Ising model on the Shastry–Sutherland lattice, with J₁, J₂, J₃, J₄, J₆ and J₈

The infinite Shastry–Sutherland lattice has sites (1,−2), (−2,−1), (2,1), (−1,2), repeated with periods (6,0) and (0,6), with metric R² = x² + y². Each site has a spin σ = ±1, and H = Σ J σᵢσⱼ, counting each pair once, with couplings labelled by symmetry class.

class | R² | example | pairs per site
1 | 8 | (4,−1) to (2,1) | 1/2
2 | 10 | (2,1) to (−1,2) | 2
3 | 20 | (−2,−1) to (2,1) | 1
4 | 32 | (1,−2) to (5,2) | 1/2
6 | 36 | (−4,1) to (2,1) | 2
8 | 68 | (4,−1) to (−4,1) | 1

Bound the ground-state energy per site, E₀, for (J₁, J₂, J₃, J₄, J₆, J₈) = (10, −10, 11, 1, 4, −3), (6, −5, 2, 1, 1, 1), (10, −8, 4, −1, 2, 1) and (6, 5, 2, 1, 1, 1).

With spatial averages C = ⟨σᵢσⱼ⟩, the energy per site is E = (1/2)J₁C₁ + 2J₂C₂ + J₃C₃ + (1/2)J₄C₄ + 2J₆C₆ + J₈C₈. An inequality that holds in every state of a small cluster can be averaged over all the cluster's symmetry images. That makes it a linear constraint on these moments in any configuration, periodic or not. Below, a, b, c, … are the values on a cluster's sites, in order, and brackets give the classes of their pairs. Each step adds a constraint that the last optimum violates, and minimizes E again. The steps were picked from a wider search, with the final certificate known.

For (10, −10, 11, 1, 4, −3), E = 5C₁ − 20C₂ + 11C₃ + (1/2)C₄ + 8C₆ − 3C₈. Term by term, E ≥ −95/2 at the moments (C₁, C₂, C₃, C₄, C₆, C₈) = (−1, 1, −1, −1, −1, 1).
On the right triangle a (1,−2), b (2,1), c (−1,2) [ab, bc in class 2; ac in 3], ⟨(a−b+c)²⟩ = 3 − 4C₂ + 2C₃ ≥ 1, as the sum is odd, so L₁ = 1 − 2C₂ + C₃ ≥ 0. It was −2 at the last optimum; now linear programming gives E ≥ −55/2 at (−1, 0, −1, −1, −1, 1).
On the triangle a (1,−2), b (−1,2), c (1,4) [bc in 1; ab in 3; ac in 6], (a+b+c)² ≥ 1 gives L₂ = 1 + C₁ + C₃ + C₆ ≥ 0. It was −2; now E ≥ −51/2 at (−1, 1, 1, −1, −1, 1).
On (1,−2), (2,1), (1,4) [ab, bc in 2; ac in 6], (a−b+c)² ≥ 1 gives L₃ = 1 − 2C₂ + C₆ ≥ 0. It was −2; now E ≥ −37/2 at (−1, 1/2, 0, −1, 0, 1).
On (1,−2), (2,1), (5,2) [ab, bc in 2; ac in 4], (a−b+c)² ≥ 1 gives L₄ = 1 − 2C₂ + C₄ ≥ 0. It was −1; now E ≥ −18 at (−1, 1/2, 0, 0, 0, 1).
On (2,1), (−1,2), (1,4) [bc in 1; ab, ac in 2], (b+c−a)² ≥ 1 gives L₅ = 1 + C₁ − 2C₂ ≥ 0. It was −1; now E ≥ −107/6 at (−1/3, 1/3, −1/3, −1/3, −1/3, 1).
On a (1,−2), b (2,1), c (−1,2), d (5,2), e (1,4) [ce in 1; ab, bc, bd, be in 2; ac, de in 3; ad in 4; ae, cd in 6], ⟨(a−b+c+d+e)²⟩ = 5 + 2C₁ − 8C₂ + 4C₃ + 2C₄ + 4C₆ ≥ 1, so L₆ = 2 + C₁ − 4C₂ + 2C₃ + C₄ + 2C₆ ≥ 0. It was −4/3; now E ≥ −103/6 at (−1/3, 1/3, −1/3, 1, −1/3, 1).
On (−1,−4), (2,1), (1,4) [bc in 2; ab in a further class 5, with R² = 34; ac in 8], (a+b−c)² ≥ 1 gives 1 − C₂ − C₈ + C₅ ≥ 0. On a (1,−2), b (−2,−1), c (2,1), d (−1,2), e (1,4) [de in 1; ab, ac, bd, cd, ce in 2; ad, bc in 3; be in 5; ae in 6], ⟨(a−b−c+d+e)²⟩ = 5 + 2C₁ − 10C₂ + 4C₃ + 2C₆ − 2C₅ ≥ 1, so 2 + C₁ − 5C₂ + 2C₃ + C₆ − C₅ ≥ 0. Adding these two cancels C₅ and leaves L₇ = 3 + C₁ − 6C₂ + 2C₃ + C₆ − C₈ ≥ 0. It was −4/3; now E ≥ −33/2 at (1, 0, −1, 1, −1, 1).
On (4,−1), (−4,1), (2,1) [ac in 1; bc in 6; ab in 8], (b+c−a)² ≥ 1 gives L₈ = 1 − C₁ + C₆ − C₈ ≥ 0. It was −2; now E ≥ −29/2 at (1/5, 1/5, −3/5, 1, −3/5, 1/5).
On (1,−2), (−4,1), (1,4) [ab, bc in 5; ac in 6], (a+b+c)² ≥ 1 gives 1 + C₆ + 2C₅ ≥ 0. On a (1,−2), b (−2,−1), c (2,1), d (−1,2), e (1,4) [de in 1; ab, ac, bd, cd, ce in 2; ad, bc in 3; be in 5; ae in 6], ⟨(a−b−c+d+e)²⟩ = 5 + 2C₁ − 10C₂ + 4C₃ + 2C₆ − 2C₅ ≥ 1, so 2 + C₁ − 5C₂ + 2C₃ + C₆ − C₅ ≥ 0. Adding these two with weights 1 and 2 cancels C₅ and leaves L₉ = 5 + 2C₁ − 10C₂ + 4C₃ + 3C₆ ≥ 0. It was −4/5; now E ≥ −257/18 at (1/9, 1/9, −7/9, 5/9, −1/3, 5/9).
The certificate is E + 257/18 = (35/18)L₁ + (19/6)L₂ + (1/2)L₆ + (17/9)L₇ + (10/9)L₈ + (5/18)L₉, in which no term is negative. From above, a search of periodic cells suggests σ = +1 only at (−2,−7), (10,−7), (8,−5), (−7,−4), (1,−2), (4,−1), (−4,1), (2,1), (−7,2), (5,2), (−5,4), (10,5), (2,7), (−1,8), (1,10), (7,10), with periods (18,0), (0,18) (36-site cell). Per cell 8 of 18, 32 of 72, 32 of 36, 4 of 18, 48 of 72 and 8 of 36 pairs are antiparallel, which matches the optimum, so E₀ = −257/18.
Relative to the ordering energy (a uniformly random configuration’s energy minus this one’s), 257/18, the gap went 233%, 93%, 79%, 30%, 26%, 25%, 20%, 16%, 1.6%, 0, and dropping one constraint reopens it to 2.1% (L₁), 23% (L₂), 4.7% (L₆), 7.6% (L₇), 16% (L₈) or 1.6% (L₉). As C₄ = 5/9 + (1/9)L₁ − (1/3)L₂ + L₆ + (2/9)L₇ − (2/9)L₈ − (5/9)L₉, any configuration within ε of E₀ has 5/9 − 2ε ≤ C₄ ≤ 5/9 + 2ε.

For (6, −5, 2, 1, 1, 1), E = 3C₁ − 10C₂ + 2C₃ + (1/2)C₄ + 2C₆ + C₈. With L₁ to L₉, E ≥ −6 at (0, 1/2, 0, 0, 0, −1).
On a (−2,−1), b (4,−1), c (−4,1), d (2,1), e (−1,2), f (2,7), add these lines, whose means follow the arrows:
  2(ac + bd) → 4C₁
  −2(ae + ce + de) → −6C₂
  2ad → 2C₃
  2(ab + cd) → 4C₆
  2bc + bf → 3C₈
  ef − be → 0, in class 5
Over 2⁶ states the least sum is −5, so L₁₀ = 5 + 4C₁ − 6C₂ + 2C₃ + 4C₆ + 3C₈ ≥ 0. It was −1; now E ≥ −17/3 at (0, 1/2, 0, 0, 0, −2/3).
On a (1,−2), b (4,−1), c (−4,1), d (2,1), e (−1,2), f (5,2), g (1,4), add:
  2bd + eg → 3C₁
  −(ab + bf) − 2(ad + de + df + dg) → −10C₂
  ae + fg → 2C₃
  af → C₄
  ag + ef → 2C₆
  bc → C₈
  cg − be → 0, in class 5
Over 2⁷ states the least sum is −5, so L₁₁ = 5 + 3C₁ − 10C₂ + 2C₃ + C₄ + 2C₆ + C₈ ≥ 0. It was −2/3; now E ≥ −75/14 at (1/7, 4/7, 1/7, 5/7, 1/7, −1).
On a (1,−2), b (−2,−1), c (2,1), d (−1,2), e (1,4) [de in 1; ab, ac, bd, cd, ce in 2; ad, bc in 3; be in 5; ae in 6], ⟨(a−b−c+d+e)²⟩ = 5 + 2C₁ − 10C₂ + 4C₃ + 2C₆ − 2C₅ ≥ 1, so 2 + C₁ − 5C₂ + 2C₃ + C₆ − C₅ ≥ 0. On a (−1,−4), b (4,−1), c (−4,1), d (2,1), e (1,4) [bd in 1; de in 2; ab, ac, ad, be, ce in 5; cd in 6; ae, bc in 8], ⟨(a+b+c−d+e)²⟩ = 5 − 2C₁ − 2C₂ − 2C₆ + 4C₈ + 6C₅ ≥ 1, so 2 − C₁ − C₂ − C₆ + 2C₈ + 3C₅ ≥ 0. Adding these two with weights 3 and 1 cancels C₅ and leaves 8 + 2C₁ − 16C₂ + 6C₃ + 2C₆ + 2C₈ ≥ 0, or L₁₂ = 4 + C₁ − 8C₂ + 3C₃ + C₆ + C₈ ≥ 0. It was −6/7; now E ≥ −57/11 at (−2/11, 9/22, 0, 4/11, −2/11, −4/11).
On a (1,−2), b (−2,−1), c (2,1), d (−1,2), e (1,4) [de in 1; ab, ac, bd, cd, ce in 2; ad, bc in 3; be in 5; ae in 6], ⟨(a−b−c+d+e)²⟩ = 5 + 2C₁ − 10C₂ + 4C₃ + 2C₆ − 2C₅ ≥ 1, so 2 + C₁ − 5C₂ + 2C₃ + C₆ − C₅ ≥ 0. On a (−1,−4), b (4,−1), c (−4,1), d (2,1), e (1,4) [bd in 1; de in 2; ab, ac, ad, be, ce in 5; cd in 6; ae, bc in 8], ⟨(a+b+c+d+e)²⟩ = 5 + 2C₁ + 2C₂ + 2C₆ + 4C₈ + 10C₅ ≥ 1, so 2 + C₁ + C₂ + C₆ + 2C₈ + 5C₅ ≥ 0. Adding these two with weights 5 and 1 cancels C₅ and leaves 12 + 6C₁ − 24C₂ + 10C₃ + 6C₆ + 2C₈ ≥ 0, or L₁₃ = 6 + 3C₁ − 12C₂ + 5C₃ + 3C₆ + C₈ ≥ 0. It was −4/11; now E ≥ −31/6 at (−1/9, 4/9, 1/9, 1/3, −1/9, −5/9).
The certificate is E + 31/6 = (1/3)L₃ + (5/6)L₅ + (1/12)L₁₀ + (1/2)L₁₁ + (5/24)L₁₂ + (1/24)L₁₃. Take σ = −1 only at (−2,−7), (10,−7), (2,−5), (−1,−4), (5,−4), (1,−2), (−2,−1), (4,−1), (2,1), (−1,2), (5,2), (−5,4), (−2,5), (10,5), (−4,7), (−7,8), (−1,8), (−5,10), with periods (18,0), (0,18) (36-site cell). Per cell 10 of 18, 20 of 72, 16 of 36, 6 of 18, 40 of 72 and 28 of 36 pairs are antiparallel, which matches the optimum, so E₀ = −31/6.
Relative to the ordering energy, 31/6, the gap went 16%, 9.7%, 3.7%, 0.29%, 0, and dropping one constraint reopens it to 6.5% (L₃), 6.5% (L₅), 2.6% (L₁₀), 4.3% (L₁₁), 2.6% (L₁₂) or 0.29% (L₁₃). The simpler choice of σ = −1 only where 8x − y ≡ 2, 3, 8, 10, 15, 20, 26, 28, 33 mod 36 (24-site cell) has moments (−1/3, 1/3, 0, 2/3, −1/3, 0), so the certificate's nonzero terms are L₁₀ = 1/3, L₁₁ = 2/3 and L₁₂ = 2/3, and it lies (1/12)·(1/3) + (1/2)·(2/3) + (5/24)·(2/3) = 1/2 above the lower bound.

For (10, −8, 4, −1, 2, 1), E = 5C₁ − 16C₂ + 4C₃ − (1/2)C₄ + 4C₆ + C₈. With L₁ to L₁₃, E ≥ −89/10 at (−2/5, 3/10, 0, 1, −2/5, 0).
On a (−1,−4), b (1,−2), c (7,−2), d (2,1), e (−1,2), f (5,2), g (1,4), add:
  2(ab + eg) → 4C₁
  −(bd + df) − 2(de + dg) → −6C₂
  be − cf → 0, in class 3
  −bf → −C₄
  2(ae + bg) + bc + ef → 6C₆
  2ag + ac → 3C₈
  cd − ad → 0, in class 5
Over 2⁷ states the least sum is −6, so L₁₄ = 6 + 4C₁ − 6C₂ − C₄ + 6C₆ + 3C₈ ≥ 0. It was −4/5; now E ≥ −123/14 at (−2/7, 5/14, 0, 1, −2/7, 0).
On (1,−2), (−1,2), (5,2) [ab in 3; ac in 4; bc in 6], (b+c−a)² ≥ 1 gives L₁₅ = 1 − C₃ − C₄ + C₆ ≥ 0. It was −2/7; now E ≥ −26/3 at (−1/3, 1/3, 0, 2/3, −1/3, 0).
The certificate is E + 26/3 = (1/3)L₃ + (25/12)L₅ + (1/6)L₉ + (3/4)L₁₃ + (1/12)L₁₄ + (5/12)L₁₅. Take σ = −1 only where 8x − y ≡ 2, 3, 8, 10, 15, 20, 26, 28, 33 mod 36 (24-site cell). Per cell 8 of 12, 16 of 48, 12 of 24, 2 of 12, 32 of 48 and 12 of 24 pairs are antiparallel, which matches the optimum, so E₀ = −26/3.
Relative to the ordering energy, 26/3, the gap went 2.7%, 1.4%, 0, and dropping one constraint reopens it to 1.3% (L₃), 17% (L₅), 0.45% (L₉), 3.4% (L₁₃), 0.38% (L₁₄) or 1.4% (L₁₅). For general couplings the multipliers are (8J₄ + 18J₈ − 13J₁ − 26J₂ − 18J₃ − 4J₆)/24 on L₃, (4J₁ − 4J₂ − 6J₃ + J₄ − 8J₆ − 6J₈)/12 on L₅, (7J₁ + 14J₂ + 6J₃ + 4J₄ + 28J₆ − 30J₈)/24 on L₉, (4J₈ − J₁ − 2J₂ − J₄ − 4J₆)/4 on L₁₃, (J₁ + 2J₂ + J₄ + 4J₆)/12 on L₁₄ and (−J₁ − 2J₂ − 7J₄ − 4J₆)/12 on L₁₅. Varying J₂ alone, the proof holds for −58/7 ≤ J₂ ≤ −100/13.

For (6, 5, 2, 1, 1, 1), E = 3C₁ + 10C₂ + 2C₃ + (1/2)C₄ + 2C₆ + C₈. With L₁ to L₁₅, E ≥ −29/2 at (−1, −1, −1, −1, 1, −1).
On the sites of L₅, (a+b+c)² ≥ 1 gives L₁₆ = 1 + C₁ + 2C₂ ≥ 0. It was −2; now E ≥ −25/2 at (1, −1, −1, −1, −1, −1).
On the sites of L₃, (a+b+c)² ≥ 1 gives L₁₇ = 1 + 2C₂ + C₆ ≥ 0. It was −2; now E ≥ −17/2 at (0, −1/2, −1, −1, 0, −1).
On the sites of L₁₁, add:
  2bd → 2C₁
  2(ad + de + df) + ab + bf + ce + dg → 10C₂
  ae + fg → 2C₃
  af → C₄
  ag + cd + ef → 3C₆
  bc → C₈
  be − cg → 0, in class 5
Over 2⁷ states the least sum is −5, so L₁₈ = 5 + 2C₁ + 10C₂ + 2C₃ + C₄ + 3C₆ + C₈ ≥ 0. It was −4; now E ≥ −37/6 at (−1/3, −1/3, −1, 1, 1/3, −1).
On a (−1,−4), b (1,−2), c (−2,−1), d (4,−1), e (−4,1), f (2,1), g (−1,2), k (1,4), add:
  3(ab + ce + df + gk) → 12C₁
  10(bc + bf + cg + fg) + 2(ac + bd + eg + fk) → 48C₂
  10(bg + cf) → 20C₃
  3(ag + bk + cd + ef) → 12C₆
  2(ak + de) → 4C₈
  2(af + be + ck + dg) − 2(ad + ae + dk + ek) → 0, in class 5
Over 2⁸ states the least sum is −24, so L₁₉ = 6 + 3C₁ + 12C₂ + 5C₃ + 3C₆ + C₈ ≥ 0. It was −4; now E ≥ −97/18 at (−71/99, −14/99, −1/3, −1, 17/99, −1).
On a (−1,−4), b (4,−1), c (−4,1), d (2,1), e (1,4) [bd in 1; de in 2; ab, ac, ad, be, ce in 5; cd in 6; ae, bc in 8], ⟨(b+c+d−a−e)²⟩ = 5 + 2C₁ − 2C₂ + 2C₆ + 4C₈ − 10C₅ ≥ 1, so 2 + C₁ − C₂ + C₆ + 2C₈ − 5C₅ ≥ 0. On a (1,−2), b (4,−1), c (2,1), d (−1,2), e (5,2), f (1,4) [bc, df in 1; ab, ac, be, cd, ce, cf in 2; ad, ef in 3; ae in 4; bd, bf in 5; af, de in 6], ⟨(a+b+2c+d+e+f)²⟩ = 9 + 6C₁ + 20C₂ + 4C₃ + 2C₄ + 4C₆ + 4C₅ ≥ 1, so 4 + 3C₁ + 10C₂ + 2C₃ + C₄ + 2C₆ + 2C₅ ≥ 0. Adding these two with weights 2 and 5 cancels C₅ and leaves L₂₀ = 24 + 17C₁ + 48C₂ + 10C₃ + 5C₄ + 12C₆ + 4C₈ ≥ 0. It was −520/99; now E ≥ −43/8 at (1/4, −5/8, −1/4, −3/4, 1, −1).
On a (1,−2), b (4,−1), c (−4,1), d (2,1), e (−1,2) [bd in 1; ab, ad, ce, de in 2; ae in 3; ac, be in 5; cd in 6; bc in 8], ⟨(a+b+c+d+e)²⟩ = 5 + 2C₁ + 8C₂ + 2C₃ + 2C₆ + 2C₈ + 4C₅ ≥ 1, so 2 + C₁ + 4C₂ + C₃ + C₆ + C₈ + 2C₅ ≥ 0. On a (−1,−4), b (4,−1), c (−4,1), d (2,1), e (1,4) [bd in 1; de in 2; ab, ac, ad, be, ce in 5; cd in 6; ae, bc in 8], ⟨(a−b−c+d+e)²⟩ = 5 − 2C₁ + 2C₂ − 2C₆ + 4C₈ − 6C₅ ≥ 1, so 2 − C₁ + C₂ − C₆ + 2C₈ − 3C₅ ≥ 0. Adding these two with weights 3 and 2 cancels C₅ and leaves L₂₁ = 10 + C₁ + 14C₂ + 3C₃ + C₆ + 7C₈ ≥ 0. It was −21/4; now E ≥ −31/6 at (−1/9, −4/9, 1/9, 1/3, −1/9, −5/9).
The certificate is E + 31/6 = (19/18)L₁₆ + (1/9)L₁₇ + (2/9)L₁₈ + (1/6)L₁₉ + (1/18)L₂₀ + (1/18)L₂₁. Take σ = −1 only at (−2,−7), (10,−7), (−7,−4), (−1,−4), (5,−4), (−5,−2), (4,−1), (2,1), (8,1), (−7,2), (−1,2), (−2,5), (4,5), (10,5), (−4,7), (5,8), (1,10), (7,10), with periods (18,0), (0,18) (36-site cell). Per cell 10 of 18, 52 of 72, 16 of 36, 6 of 18, 40 of 72 and 28 of 36 pairs are antiparallel, which matches the optimum, so E₀ = −31/6.
Relative to the ordering energy, 31/6, the gap went 181%, 142%, 65%, 19%, 4.3%, 4.0%, 0, and dropping one constraint reopens it to 18% (L₁₆), 0.20% (L₁₇), 3.7% (L₁₈), 12% (L₁₉), 3.8% (L₂₀) or 4.0% (L₂₁). The simpler choice of σ = −1 only where y ≡ 1, 4, 8, 11 mod 12 (8-site cell) has moments (0, −1/2, 0, 0, 0, 0), so the certificate's nonzero term is L₂₁ = 3, and it lies (1/18)·3 = 1/6 above the lower bound.

The searches whose results were kept took 1 s.